Local-energy lower bounds in the ³Pᵉ sector of charges −1, −1, +3/2 with masses 1, 1, 8

Particles 1, 2 and 3 have charges −1, −1, +3/2 and masses 1, 1, 8, and move in continuous space. The first two are identical, with spin ½. With ħ = 1,
H = p₁²/2 + p₂²/2 + p₃²/16 − 1.5/r₁ − 1.5/r₂ + 1/r₁₂,
where r₁ and r₂ are measured from particle 3 and p₃ = −p₁ − p₂.
The ³Pᵉ sector has L = 1, even parity and antisymmetry in the positions of 1 and 2. It has no s orbitals, so its continuum starts at E∞ = −0.25, the 2p energy of the pair (1, 3), whose reduced mass is 8/9. Bound the bottom E₁ of its spectrum from below without knowing any higher level, with gaps relative to the binding energy B = E∞ − E₁.

Bounds and the final range are rounded outwards (lower ends down, upper ends up). Gaps come from the printed numbers.

Barta's inequality. Every function of the sector with L_z = 1 is A times a function of r₁, r₂, r₁₂, with wⱼ = xⱼ + iyⱼ and A = w₁z₂ − z₁w₂. Take φ = N exp(−S) with N = A, which needn't be normalizable. Writing ψ = φf gives ⟨H⟩ = ∫ |φ|² Σᵢ|∇ᵢf|²/(2mᵢ) + ⟨Hφ/φ⟩, so E₁ is at least the infimum of the local energy Hφ/φ = V + Σᵢ(ΔᵢS − |∇ᵢS|² + 2∇ᵢS·∇ᵢN/N)/(2mᵢ), as the kinetic energy annihilates N. The poles of the potential V cancel if S's slope in each distance is exactly that pair's reduced mass times its attraction, divided by 1 plus the order of N's zero where that pair meets, here (8/9) × 1.5/2 and −0.5 × 1/2. That gives S₀ = (2/3)r₁ + (2/3)r₂ − 0.25r₁₂ and, with θᵢ the angle at particle i,
Hφ/φ = −0.5625 + (1/6) cos θ₁ + (1/6) cos θ₂ − (1/18) cos θ₃.
This is least on a straight line, since a stationary triangle would need all three cosines' coefficients to share a strict sign. With particle 1, 2 or 3 in the middle it is −89/144, −89/144 or −25/144, so E₁ ≥ −89/144. Dropping the repulsion and p₃² gives −0.5625, which is better. From above, 154 Hylleraas terms give E₁ ≤ −0.313329, which sets the scale B ≈ 0.06333.

Cubic corrections. Take S = S₀ + P/(ℓ² + r₁² + r₂²) with ℓ = 7, where the cubic P leaves those slopes unchanged wherever two particles meet. Hφ/φ is concave in P, so the best P solves a convex problem. Its terms were dropped one at a time, always the one least missed on a sample of triangles. The table admits them in the reverse order, and gives the best bound so far:
term added | E₁ ≥ | gap/B
(r₁ + r₂)(r₁r₂ − r₁₂²) | −89/144 | 4.8
r₁₂² | −0.518 | 3.2
(r₁³ + r₂³) | −0.43 | 1.8
r₁₂³ | −0.429 | 1.8
[r₁r₂(r₁ + r₂ − r₁₂) + r₁₂(r₁² + r₂²)/2] | −0.3828 | 1.1
(r₁² + r₂²) | −0.3673 | 0.85
With all the terms, ℓ = 1 gives −0.388, ℓ = 3 gives −0.3753 and ℓ = 20 gives −0.416.

Certificates. Clearing denominators turns Hφ/φ − E into a polynomial of degree 11, and its Bernstein coefficients are checked to be nonnegative on boxes of size and shape that cover all triangles, however large. With P's coefficients rounded, which can cost a little,
P = r₁₂² − 0.13(r₁ + r₂)(r₁r₂ − r₁₂²) proves E₁ ≥ −0.523;
P = 1.23r₁₂² − 0.188(r₁³ + r₂³) − 0.0625(r₁ + r₂)(r₁r₂ − r₁₂²) proves E₁ ≥ −0.43;
P = 1.13(r₁² + r₂²) + 0.719r₁₂² − 0.385(r₁³ + r₂³) − 0.149r₁₂³ − 0.246(r₁ + r₂)(r₁r₂ − r₁₂²) + 0.275[r₁r₂(r₁ + r₂ − r₁₂) + r₁₂(r₁² + r₂²)/2] proves E₁ ≥ −0.3676. On a few triangles, the local energy of S₀ compares as follows with that for the last P, whose three parts use the unrounded slopes:
r₁, r₂, r₁₂ | Hφ/φ for S₀ | S's three slopes | V | terms linear in S | quadratic term | Hφ/φ
2, 4, 2 | −0.618 | 0.673, 0.560, −0.141 | −0.625 | 0.785 | −0.514 | −0.354
2, 4, 6 | −0.174 | 0.720, 0.636, −0.0935 | −0.958 | 1.085 | −0.344 | −0.217
2, 10, 8 | −0.618 | 0.686, 0.315, 0.00443 | −0.775 | 0.836 | −0.346 | −0.285
4, 6, 8 | −0.288 | 0.639, 0.502, −0.0242 | −0.500 | 0.483 | −0.341 | −0.358
4, 20, 20 | −0.388 | 0.719, 0.259, 0.0109 | −0.400 | 0.431 | −0.335 | −0.304
8, 10, 2 | −0.618 | 0.557, 0.418, −0.159 | 0.1625 | −0.0603 | −0.3497 | −0.2475

What holds the cubic bound down at ℓ = 7. The dual optimum (uncertified) is a distribution over the triangles where Hφ/φ is least, here with r₁ ≤ r₂. Each row merges nearby triangles and shows the heaviest:
weight | r₁, r₂, r₁₂
66% | 5.17, 5.17, 8.57
18% | 1.85, 2.49, 0.64 (flat)
14% | infinitely large, as ≈ 0 : 1.00 : 1.00 (flat)
2% | ≈ 0, 4.44, 4.44 (flat)
< 1% | all others

Higher degrees. Take S = S₀ + P/(ℓ² + r₁² + r₂²)ⁿ, with P of degree 2n + 1 and ℓ from a coarse scan:
n | coefficients | ℓ | E₁ ≥ | gap/B | seconds
1 | 6 | 7 | −0.3673 | 0.85 | 0.4
2 | 23 | 7 | −0.32145 | 0.13 | 2
3 | 55 | 4 | −0.31492 | 0.025 | 8
4 | 106 | 7 | −0.313529 | 0.0032 | 30
So −0.313529 ≤ E₁ ≤ −0.313329. The binding energy lies between 0.063329 and 0.063529.